Effective mass along ∇x from the ground state's density, in a body-centred tetragonal lattice with space group I422

In the infinite continuum, H = −∇² + (∇²√ρ)/√ρ has ground state √ρ, where

ρ = 1 + 0.2 C₁ − 0.25 C₂ + 0.5 C₃
C₁ = cos x cos z + cos y cos z
C₂ = cos x cos y
C₃ = sin 2x sin y sin z − sin x sin 2y sin z

The coordinates are the phases of the reciprocal basis vectors, in which ∇² = ∂x² + ∂y² + 0.75∂z². For small k along ∇x the lowest band is φ|k|². Bound φ = m/m*, which is also a mean-field condensate's superfluid fraction at this density.

Bounds are rounded outwards (lower ones down, upper ones up). Percentages come from the printed numbers.

For periodic u, the state √ρ exp(iκ(x + u)) has energy κ²J, where J = ⟨ρ|∇(x + u)|²⟩ is a mean over the cell. The best u is exact to order κ², so φ = min J. Subdividing the cell proves 0.3 ≤ ρ ≤ 1.86, so φ ≥ 0.3. By Cauchy–Schwarz, any conserved current also gives a lower bound. A uniform one gives φ ≥ 1/⟨1/ρ⟩ ≥ 0.88, and straight streamlines (Leggett) the mean of each line's harmonic mean, φ ≥ 0.90. At fixed x, ρ averages to 1, so no u(x) improves on φ ≤ 1.

Any u has a residual r = ∇·ρ∇(x + u), and correcting it would lower J by exactly ⟨r (−∇·ρ∇)⁻¹ r⟩. Replacing ρ there by its extremes puts the minimum between J − R/0.3 and J − R/1.86, where R = ⟨r (−∇²)⁻¹ r⟩. These 31 waves are needed, with −∇²f = tf:

wave | t | mean square
f₁ = sin x cos z | 1.75 | 1/4
f₂ = sin x cos y | 2 | 1/4
f₃ = cos 2x sin y sin z | 5.75 | 1/8
f₄ = cos x sin 2y sin z | 5.75 | 1/8
f₅ = sin y sin z | 1.75 | 1/4
f₆ = sin 2x | 4 | 1/2
f₇ = cos x sin y sin 2z | 5 | 1/8
f₈ = sin x cos y cos 2z | 5 | 1/8
f₉ = sin 2x cos y cos z | 5.75 | 1/8
f₁₀ = sin x cos 2y cos z | 5.75 | 1/8
f₁₁ = sin 2x cos 2z | 7 | 1/4
f₁₂ = sin 2y sin 2z | 7 | 1/4
f₁₃ = sin 2x cos 2y | 8 | 1/4
f₁₄ = sin 3y sin z | 9.75 | 1/4
f₁₅ = sin 3x cos y | 10 | 1/4
f₁₆ = sin x cos 3y | 10 | 1/4
f₁₇ = cos 2x sin 2y sin 2z | 11 | 1/8
f₁₈ = cos 3x sin y sin 2z | 13 | 1/8
f₁₉ = sin 3x cos y cos 2z | 13 | 1/8
f₂₀ = cos x sin 3y sin 2z | 13 | 1/8
f₂₁ = sin x cos 3y cos 2z | 13 | 1/8
f₂₂ = cos 3x sin 2y sin z | 13.75 | 1/8
f₂₃ = cos 2x sin 3y sin z | 13.75 | 1/8
f₂₄ = sin 4x | 16 | 1/2
f₂₅ = sin 3x cos 3y | 18 | 1/4
f₂₆ = sin 4x cos 2z | 19 | 1/4
f₂₇ = sin 4x cos 2y | 20 | 1/4
f₂₈ = sin 2x cos 4y | 20 | 1/4
f₂₉ = sin 3x cos 3y cos 2z | 21 | 1/8
f₃₀ = sin 4x cos 2y cos 2z | 23 | 1/8
f₃₁ = sin 2x cos 4y cos 2z | 23 | 1/8

∇x·∇C₁ = −f₁, ∇x·∇C₂ = −f₂ and ∇x·∇C₃ = 2 f₃ − f₄. So u = 0 has r = −0.2 f₁ + 0.25 f₂ + f₃ − 0.5 f₄ and R = 0.2²×(1/4)/1.75 + 0.25²×(1/4)/2 + 1²×(1/8)/5.75 + 0.5²×(1/8)/5.75 ≈ 0.04070, giving 0.864 ≤ φ ≤ 0.979, which gains nothing from below. Next vary u in f₁, f₂, f₃ and f₄.

−∇·(C₁∇f₁) = (1/2) f₂ + (1/2) f₆ + (5/4) f₈ + (7/8) f₁₁
−∇·(C₂∇f₁) = (11/8) f₉
−∇·(C₃∇f₁) = (1/8) f₇ − (3/8) f₁₂ + (7/8) f₁₇ − (9/8) f₁₈
−∇·(C₁∇f₂) = (1/2) f₁ + (3/2) f₉ + (3/2) f₁₀
−∇·(C₂∇f₂) = (1/2) f₆ + f₁₃
−∇·(C₃∇f₂) = (1/4) f₃ + (1/4) f₄ + (1/4) f₅ − (3/4) f₁₄ − (5/4) f₂₂ + (5/4) f₂₃
−∇·(C₁∇f₃) = (9/8) f₇ + (15/8) f₁₇ + (17/8) f₁₈
−∇·(C₂∇f₃) = (19/16) f₄ + (35/16) f₂₂
−∇·(C₃∇f₃) = (1/8) f₂ − (5/16) f₈ − (5/8) f₁₅ − (5/8) f₁₆ + (13/16) f₁₉ + (13/16) f₂₁ + f₂₄ + (9/8) f₂₅ − (19/16) f₂₆ − (5/4) f₂₇ − (21/16) f₂₉ + (23/16) f₃₀
−∇·(C₁∇f₄) = (9/8) f₇ + (11/8) f₁₂ + (15/8) f₁₇ + (17/8) f₂₀
−∇·(C₂∇f₄) = (19/16) f₃ + (11/16) f₅ + (27/16) f₁₄ + (35/16) f₂₃
−∇·(C₃∇f₄) = (1/8) f₂ − (1/4) f₆ − (5/16) f₈ + (7/16) f₁₁ + (5/8) f₁₅ − (5/8) f₁₆ − (13/16) f₁₉ + (13/16) f₂₁ − (9/8) f₂₅ + (5/4) f₂₈ + (21/16) f₂₉ − (23/16) f₃₁

With coefficients c₁, c₂, c₃ and c₄, J = 1 + 0.1 c₁ − 0.125 c₂ − 0.25 c₃ + 0.125 c₄ + 0.4375 c₁² + 0.05 c₁c₂ + 0.5 c₂² + 0.03125 c₂c₃ + 0.03125 c₂c₄ + 0.71875 c₃² − 0.07421875 c₃c₄ + 0.71875 c₄². Near its minimum, u = −0.12 f₁ + 0.13 f₂ + 0.17 f₃ − 0.08 f₄ has J ≈ 0.95997 and
r = −0.003 f₁ − 0.003625 f₂ − 0.0175 f₃ − 0.00578125 f₄ − 0.03 f₅ + 0.01825 f₆ − 0.01275 f₇ + 0.0440625 f₈ − 0.08025 f₉ − 0.039 f₁₀ + 0.0385 f₁₁ − 0.0005 f₁₂ + 0.0325 f₁₃ + 0.015 f₁₄ + 0.078125 f₁₅ + 0.028125 f₁₆ + 0.01875 f₁₇ − 0.13975 f₁₈ − 0.1015625 f₁₉ + 0.034 f₂₀ − 0.0365625 f₂₁ + 0.17421875 f₂₂ − 0.125 f₂₃ − 0.085 f₂₄ − 0.140625 f₂₅ + 0.1009375 f₂₆ + 0.10625 f₂₇ + 0.05 f₂₈ + 0.1640625 f₂₉ − 0.1221875 f₃₀ − 0.0575 f₃₁.
Then R ≈ 0.00247 (its largest parts being 11% from f₂₂, 11% from f₂₅ and 9.1% from f₂₄), so 0.9517 ≤ φ ≤ 0.9587. The best u has the symmetry of ∇x·∇ρ, and all such waves up to a cutoff give:

symmetrized waves in u | J ≤ | φ ≥ | φ ≤ | width/(1 − φ) | time
10 with t ≤ 5.75 | 0.9596 | 0.9526 | 0.9585 | 14% | 7 ms
25 with t ≤ 11.75 | 0.9592 | 0.9535 | 0.9583 | 11% | 1 ms
57 with t ≤ 20 | 0.9578 | 0.9563 | 0.9576 | 3.0% | 5 ms
130 with t ≤ 35.75 | 0.95734 | 0.95710 | 0.95731 | 0.49% | 16 ms
294 with t ≤ 61.75 | 0.957262 | 0.957241 | 0.957259 | 0.042% | 44 ms
442 with t ≤ 81.75 | 0.9572562 | 0.9572503 | 0.9572553 | 0.012% | 0.1 s

So 1.0446533 ≤ m*/m ≤ 1.0446589. Second order in ρ − 1 gives 1 − 0.04070, which is provably too high, by about 4.8% of 1 − φ. Along ∇z, φ lies in [0.9824, 0.9825], so that direction is lighter.

Changing the modulation gives:

ρ | second order | certified φ
1 + 0.1 C₁ − 0.125 C₂ + 0.25 C₃ | 0.9898 | [0.9897, 0.9898]
1 − 0.1 C₁ + 0.125 C₂ − 0.25 C₃ | 0.9898 | [0.9895, 0.9896]
1 − 0.25 C₂ + 0.5 C₃ | 0.9650 | [0.9643, 0.9644]
1 + 0.2 C₁ + 0.5 C₃ | 0.9671 | [0.9649, 0.9651]
1 + 0.2 C₁ − 0.25 C₂ | 0.9865 | [0.9852, 0.9853]